Glauber dynamics of the Ising ferromagnet in a field on the body-centred cubic lattice

Every site of the body-centred cubic lattice (each site has 8 neighbours) has a spin + or −. A configuration's weight has a factor 4/3 per bond with equal spins and 2 per +. At rate 1 each site is redrawn given the rest. Bound the generator's least nonzero decay rate Δ, for all large periodic systems whose sides are multiples of 6 cells.

All bounds and ranges are rounded outwards (lower limits down, upper ones up). The percentage width comes from the printed bounds.

Dobrushin's bound. A one-site difference between two coupled copies heals at rate 1. It spreads to a neighbour no faster than its influence, the total variation by which it changes that neighbour's law. So Δ ≥ 1 − Σ influence. Throughout, outside neighbours are treated as independent, even if shared or adjacent, which only adds cases. A site's law, as one neighbour (the partner) changes, with one row for each value of its odds:
other neighbours | odds +:− without the partner | P(+) if the partner is +, − | influence (decimals rounded up)
+++++++ | 32768:2187 | 131072/137633, 8192/8921 | 0.0341
++++++− | 2048:243 | 8192/8921, 512/593 | 0.0549
+++++−− | 128:27 | 512/593, 32/41 | 0.0830
++++−−− | 8:3 | 32/41, 2/3 | 14/123
+++−−−− | 3:2 | 2/3, 9/17 | 7/51
++−−−−− | 27:32 | 9/17, 81/209 | 504/3553
+−−−−−− | 243:512 | 81/209, 729/2777 | 0.1251
−−−−−−− | 2187:8192 | 729/2777, 6561/39329 | 0.0957
With the largest influences rounded up, 1 − (8·0.1419) is about −0.14, so it fails.

Pairs. Minus the generator is a sum H of projectors hₓ = 1 − (conditional average over site x), which commute unless adjacent, so H² ≥ H + Σ{h,h′} over bonds. Also {h,h′} ≥ −c(h + h′), with c the two sites' maximal correlation given the rest. The largest distinct values:
their odds without each other | joint weights | c²
27:32, 27:32 | [[729,648], [648,1024]] | 326592²/(1377·1672·1377·1672) = 0.02012
So the largest c equals the largest influence, and this gains nothing on Dobrushin.

The coefficient of h may depend on the other sites, which h leaves alone. An exact check shows {h,h′} + ah + a′h′ ≥ 0 with these a, listed by the site's odds without its partner, for partner +, −:
32768:2187 → 0.12, −0.008; 2048:243 → 0.138, −0.003; 2187:8192 → 0.286, 0.12; 128:27 → 0.161, 0.006; 243:512 → 0.258, 0.096; 8:3 → 0.188, 0.024; 27:32 → 0.238, 0.074; 3:2 → 0.216, 0.049
Over its bonds, a site's a add up, for example, to −2·0.003 + 6·0.161 = 0.96 amid ++++++−−; 3·0.006 + 5·0.188 = 0.958 amid +++++−−−; 4·0.024 + 4·0.216 = 0.96 amid ++++−−−−; 3·0.238 + 5·0.049 = 0.959 amid +++−−−−−; 2·0.258 + 6·0.074 = 0.96 amid ++−−−−−−; 0.286 + 7·0.096 = 0.958 amid +−−−−−−−; 8·0.12 = 0.96 amid −−−−−−−−. The largest possible sum is 0.96, so Δ ≥ 0.04.

Clusters. A semidefinite program shares the products in H² among the bonds and the connected sets of k sites, so that each set's Σb{h,h′} + Σah is ≥ 0 for every boundary. Then Δ ≥ 1 − Σa, summed over the sets that contain a site.
k | shapes | boundary cases | Δ ≥ (each a constant) | Δ ≥ (each a depends on the neighbours) | unknowns in the latter | seconds
2 | 1 | 36 | fails (≈ −0.13) | 0.0457 | 16 | 0.03
3 | 1 | 288 | fails (≈ −0.13) | 0.0810 | 55 | 0.4
4 | 3 | 2758 | fails (≈ −0.11) | 0.111 | 129 | 25
Without the positive products of non-neighbours, k = 4 gives 0.0726.

Upper bound. Δ ≤ ⟨H²⟩/⟨H⟩ for any test function. Take Σεₓuₓ, with u = 1, −1 on +, − and ε of one sign. With dₓ = hₓuₓ, the ratio is 1 + 2Σ_bonds Re(ε*ε′)⟨dd′⟩/Σ_sites |ε|²⟨d²⟩. Each average lies between its extremes over all boundary conditions of a surrounding patch:
patch | ⟨d²⟩ | ⟨dd′⟩ | Δ ≤
16 sites (0.08 s) | 0.24 to 0.851 | −0.112 to −0.01 | 0.906
20 sites (1 s) | 0.242 to 0.841 | −0.107 to −0.01 | 0.905
Per cell, the last is 1 + (−8·0.01)/(0.841). So 0.111 ≤ Δ ≤ 0.905, a width of 88% of the upper bound.